Staging in an intercalation compound, with V₂, V₃, V₄, W and μ

Each gallery of an infinite layered host is empty or full, n = 0 or 1, and full galleries must be at least 2 apart. The energy is the sum over i of w = V₂nᵢ₋₂nᵢ + V₃nᵢ₋₃nᵢ + V₄nᵢ₋₄nᵢ + Wnᵢ₋₄nᵢ₋₂nᵢ − μnᵢ. Bound the least energy per gallery, E₀, over all sequences, for (V₂, V₃, V₄, W, μ) = (1, 2, 2, 1, 4), (1, 2, −1, 2, 1) and (1, 1, −1, 2, 6).

A sequence is a walk v → v′ on 8 states, the last four symbols, and w(x) is the cost of appending x, with × if that is forbidden. For any function u, u(v′) − u(v) telescopes, so E₀ ≥ min [w + u(v′) − u(v)] over all steps. Any cycle's mean cost is an upper bound, and the best u reaches the minimum mean cycle.

For (1, 2, 2, 1, 4), no step is cheaper than appending 1 to 0000, so E₀ ≥ −4. Howard's policy iteration chooses one step p from each state, at first the cheapest. It keeps the best cycle, reroutes the states that miss it, and solves u(v) = w − (cycle mean) + u(v′) along p. The next round takes the steps of least w + u(v′). The table gives each round's p, after rerouting, and its u.

v | w(0) | w(1) | p₁ | u₁ | p₂ | u₂
0000 | 0 | −4 | 1 | −2 | 1 | −2
0001 | 0 | × | 0 | 1 | 0 | 1
0010 | 0 | −3 | 1 | 0 | 1 | 0
0100 | 0 | −2 | 1 | 0 | 1 | 0
0101 | 0 | × | 0 | 2 | 0 | 2
1000 | 0 | −2 | 1 | 0 | 0 | −1
1001 | 0 | × | 0 | 1 | 0 | 1
1010 | 0 | 0 | 0 | 1 | 0 | 1

Gaps are relative to the full range of the energy per gallery, from the minimum to the maximum mean cycle, 1.
Round 1: repeating (10010) gives E₀ ≤ −1. The worst step, 1000 → 0000, gives E₀ ≥ −2, a gap of 100%.
Round 2: repeating (10010) gives E₀ ≤ −1. Take u = u₂. Then no excess Δ = w + u(v′) − u(v) + 1 is negative:

v | u | Δ(0) | Δ(1)
0000 | −2 | 1 | 0
0001 | 1 | 0 | ×
0010 | 0 | 1 | 0
0100 | 0 | 0 | 0
0101 | 2 | 0 | ×
1000 | −1 | 0 | 1
1001 | 1 | 0 | ×
1010 | 1 | 0 | 2

Δ vanishes along 0101 → 1010 → 0100 → 1001 → 0010 → 0101, which repeats (00101), with spacings 3 and 2, so E₀ = (V₂ + V₃ − 2μ)/5 = −1. Other cycles, such as (0000101), have no excess either. In all, 9 steps on 8 states lie on such cycles. The largest eigenvalue of their adjacency matrix is the root 1.1237 of x⁵ + x⁴ − x² − x − 1, whose logarithm, 0.117, is the residual entropy per gallery. Now vary μ alone. As E₀ is concave, certificates at the crossings and limits (not shown) prove the whole table.

a ground state | E₀ | range
(0) | 0 | μ ≤ 0
(00001) | −μ/5 | 0 ≤ μ ≤ 5/3
(0000101) | (1 − 2μ)/7 | 5/3 ≤ μ ≤ 4
(00101) | (3 − 2μ)/5 | 4 ≤ μ ≤ 14
(01) | (4 − μ)/2 | μ ≥ 14

For (1, 2, −1, 2, 1), no step is cheaper than appending 1 to 1000, so E₀ ≥ −1 − 1 = −2.

v | w(0) | w(1) | p₁ | u₁
0000 | 0 | −1 | 1 | −1/2
0001 | 0 | × | 0 | 0
0010 | 0 | 0 | 0 | −1/2
0100 | 0 | 1 | 0 | −1
0101 | 0 | × | 0 | 0
1000 | 0 | −2 | 1 | −3/2
1001 | 0 | × | 0 | 0
1010 | 0 | 1 | 0 | −1/2

Round 1: repeating (0001) gives E₀ ≤ −1/2. Take u = u₁. Then no excess Δ = w + u(v′) − u(v) + 1/2 is negative:

v | u | Δ(0) | Δ(1)
0000 | −1/2 | 1/2 | 0
0001 | 0 | 0 | ×
0010 | −1/2 | 0 | 1
0100 | −1 | 0 | 5/2
0101 | 0 | 0 | ×
1000 | −3/2 | 3/2 | 0
1001 | 0 | 0 | ×
1010 | −1/2 | 0 | 2

Δ vanishes along 0001 → 0010 → 0100 → 1000 → 0001, which repeats (0001), which is stage 4, so E₀ = (V₄ − μ)/4 = −1/2. No other cycle ties. A cheapest fault, …(0001) 010001 (0001)…, pays 1 on 0010 → 0101. Now vary μ alone.

a ground state | E₀ | range
(0) | 0 | μ ≤ −1
(0001) | (−1 − μ)/4 | −1 ≤ μ ≤ 3
(000101) | −μ/3 | 3 ≤ μ ≤ 6
(01) | (2 − μ)/2 | μ ≥ 6

For (1, 1, −1, 2, 6), no step is cheaper than appending 1 to 1000, so E₀ ≥ −1 − 6 = −7.

v | w(0) | w(1) | p₁ | u₁
0000 | 0 | −6 | 1 | −5
0001 | 0 | × | 0 | −1
0010 | 0 | −5 | 1 | −3
0100 | 0 | −5 | 1 | −4
0101 | 0 | × | 0 | 0
1000 | 0 | −7 | 1 | −6
1001 | 0 | × | 0 | −1
1010 | 0 | −4 | 1 | −2

Round 1: repeating (01) gives E₀ ≤ −2. Take u = u₁. Then no excess Δ = w + u(v′) − u(v) + 2 is negative:

v | u | Δ(0) | Δ(1)
0000 | −5 | 2 | 0
0001 | −1 | 0 | ×
0010 | −3 | 1 | 0
0100 | −4 | 0 | 0
0101 | 0 | 0 | ×
1000 | −6 | 3 | 0
1001 | −1 | 0 | ×
1010 | −2 | 0 | 0

Δ vanishes along 0101 → 1010 → 0101, which repeats (01), which is stage 2, so E₀ = (V₂ + V₄ + W − μ)/2 = −2. Other cycles, such as (00101) and (000101), have no excess either. In all, 9 steps on 7 states lie on such cycles. The largest eigenvalue of their adjacency matrix is the root 1.3247 of x³ − x − 1, whose logarithm, 0.281, is the residual entropy per gallery. Now vary μ alone.

a ground state | E₀ | range
(0) | 0 | μ ≤ −1
(0001) | (−1 − μ)/4 | −1 ≤ μ ≤ 3
(000101) | −μ/3 | 3 ≤ μ ≤ 6
(01) | (2 − μ)/2 | μ ≥ 6